Error bounds on the dipole moment μ_y of 8-hydroxyquinoline

8-Hydroxyquinoline, C₉H₇NO, has the SMILES Oc1cccc2cccnc12, whose order numbers its heavy atoms. It is held planar, with these (y, z) in Å: O1 (−2.40, −1.62), C2 (−1.07, −1.39), C3 (−0.15, −2.41), C4 (1.24, −2.12), C5 (1.70, −0.82), C6 (0.78, 0.26), C7 (1.14, 1.63), C8 (0.15, 2.59), C9 (−1.20, 2.19), N10 (−1.58, 0.93), C11 (−0.62, −0.03), H on O1 (−2.81, −0.73). The other hydrogens lie on the outer bisectors, with C–H = 1.09 Å. Ĥ is the Coulomb Hamiltonian of 8 of its 12 valence π electrons (68 electrons in all are frozen) in 8 orbitals: π₃² π₄² π₅² π₆² of Hartree–Fock (RHF) in 6-31G, and the lowest 4 of the 5 virtual π combinations closest to the STO-3G space. Its rounded integrals define a finite-basis problem, not the continuum one. Energies are in mEh, with totals counted from E(RHF) = −474.019 Eh. The Fock levels are π₃ −467, π₄ −409 (29% on C7), π₅ −340, π₆ −295 (26% on C5), π₇ 141 (25% on C7), π₈ 188, π₉ 266 (21% each on C2 and C5) and π₁₀ 354 (20% on C8). Percentages are uncertified weights of orbitals on atoms and, below, of vectors in excitations i → a of the RHF determinant (only the largest are listed).

ψ is the lowest of 1764 ¹A′ states (in Cs), and A is the dipole moment μ_y, Σqy over all charges q, about the centre of nuclear charge (in D). Operators are projected on these states. Enclose ⟨A⟩ in ψ from the means E, a and standard deviations σ, Δ of Ĥ, A in trial states φ: configuration interaction truncated by excitation rank. A sharp floor under the second level may be used. Bounds are rounded outwards. Widths are taken from the printed bounds; other table entries, intermediate steps and diagnostics use unrounded values.

As an exception, ratios quoted in the text come from the printed numbers. Bounds on sin θ and the margin after ± are rounded up, and the worst-case cos θ down.

The one-electron matrix of A has the rounded eigenvalues −8.42, −6.64, −4.18, −2.61, −0.05, 2.25, 4.49, 5.8, and the frozen electrons add 13.20. Filling the unrounded ones from either end with 4 pairs gives A₋ = −30.6 ≤ A ≤ A₊ = 38.2. Shell by shell, RHF gives 13.201 (frozen electrons) − 2×2.205 (π₃) − 2×0.456 (π₄) − 2×1.305 (π₅) − 2×1.157 (π₆) ≈ 2.95. The determinant's Δ² = 2×3.34² (π₅ → π₈) + 2×3.26² (π₆ → π₇) + 2×2.69² (π₄ → π₉) + 2×1.91² (π₆ → π₉) + 2×1.45² (π₄ → π₇) + 2×1.03² (π₅ → π₇) + … ≈ 8.69², and its σ² = 233² is 9.1% π₅ π₆ → π₇ π₈, 6.6% π₅² → π₈² and 4.3% π₄² → π₇². The second ¹A′ level (41% π₆ → π₈), rounded down, is β = 173. A verified Cholesky factorization of Ĥ − β plus a rank-one term proves that only ψ lies below it (this step needs the whole matrix, and is not timed below).

Write ψ = φ cos θ + χ sin θ, with χ ⊥ φ. Any admixture of levels above β adds to the spread of φ's energy, so (Temple, Eckart) tan θ ≤ σ/(β − E), which for CISD is 81.75/(173 + 66.7): at worst, sin θ = 0.323 and cos θ = 0.9463. If B ⪰ 0 has mean b in φ, Cauchy–Schwarz gives ⟨B⟩ ≥ ⟨ψ|B|φ⟩²/b ≥ (b cos θ − Δ sin θ)²/b for a positive bracket (Weinhold). Here a = 3.04 and Δ = 7.344. For B = A + 30.6 the bracket is 33.64×0.9463 − 7.344×0.323 = 29.46, so ⟨A⟩ ≥ −30.6 + 29.46²/33.64 ≈ −5. For B = 38.2 − A the bracket is 35.16×0.9463 − 7.344×0.323 = 30.90, so ⟨A⟩ ≤ 38.2 − 30.90²/35.16 ≈ 11.1. Without Δ, the bound a ± (A₊ − A₋) sin θ = 3.04 ± 22.3 is 2.8 times as wide.

The same steps for each trial state, with the milliseconds taken to find it, give:
φ | dimension | ms | E | σ | a | Δ | sin θ ≤ | lower | upper
RHF | 1 | <0.1 | 0.0 | 233 | 2.95 | 8.69 | 0.803 | −25.6 | 32.6
CISD | 153 | 2 | −66.7 | 81.7 | 3.04 | 7.34 | 0.323 | −4.8 | 11.1
CISDT | 569 | 21 | −67.5 | 75.4 | 3.02 | 7.27 | 0.300 | −4.1 | 10.2
CISDTQ | 1195 | 180 | −71.5 | 15.6 | 3.03 | 7.12 | 0.0639 | 1.9 | 4.1
CISDTQ5 | 1611 | 500 | −71.6 | 13.2 | 3.03 | 7.11 | 0.0541 | 2.1 | 3.9
CISDTQ56 | 1747 | 890 | −71.7 | 1.23 | 3.03 | 7.11 | 0.00504 | 2.95 | 3.11

⟨A⟩ is positive, as CISDTQ is the first to prove. The width at CISDTQ56 is 2.1 times 0.0774, the distance from RHF's 2.9544 to the uncertified true 3.0318.

Diagonalization (uncertified) gives E₀ = −71.66 and ⟨A⟩ = 3.032, and locates the slack. For some of the trial states, the table compares the bound on sin θ that an exact E₀ would allow with the true value, and then shows what the error χ is made of and how much it changes ⟨A⟩:
φ | E − E₀ | Eckart's √((E − E₀)/(β − E₀)) | true sin θ | χ | unsigned cosine of χ and (A − a)φ | linear term, sin 2θ ⟨χ, Aφ⟩ | ⟨A⟩ − a
CISD | 5.0 | 0.15 | 0.067 | 70% quadruples | 0.0066 | −0.0064 | −0.0041
CISDT | 4.2 | 0.14 | 0.060 | 87% quadruples | 0.011 | 0.0092 | 0.011
CISDTQ | 0.11 | 0.022 | 0.0076 | 65% 6-fold excitations | 0.0062 | −0.00066 | −0.00058
CISDTQ5 | 0.080 | 0.019 | 0.0062 | 96% 6-fold excitations | 0.0052 | 0.00046 | 0.00050
CISDTQ56 | 0.00050 | 0.0015 | 0.00041 | 76% 8-fold excitations | 5.5×10⁻⁵ | 3.2×10⁻⁷ | 6.8×10⁻⁷

At CISDT, the bound on sin θ is 5.0 times the truth: it allows for an error only 245 above E₀, while the root-mean-square excitation is 1260. For CISDT, (A − a)φ is 88% singles and χ mainly quadruples, and taking the two as parallel overstates the linear term 91-fold.

With CISDTQ56's sin θ ≤ 0.00504, other observables are bounded too:
observable | range | RHF | a | Δ | lower | upper
quadrupole moment Θ_xx, ½Σq(3x² − r²) over all charges q, about the centre of nuclear charge (in ea₀²) | [−25.9, 16.8] | −7.14 | −6.99 | 6.06 | −7.06 | −6.92
electron repulsion, Σ1/r_ij over pairs of the 8 active electrons (in Eh) | [5.59, 8.16] | 5.967 | 5.8384 | 0.248 | 5.8358 | 5.8410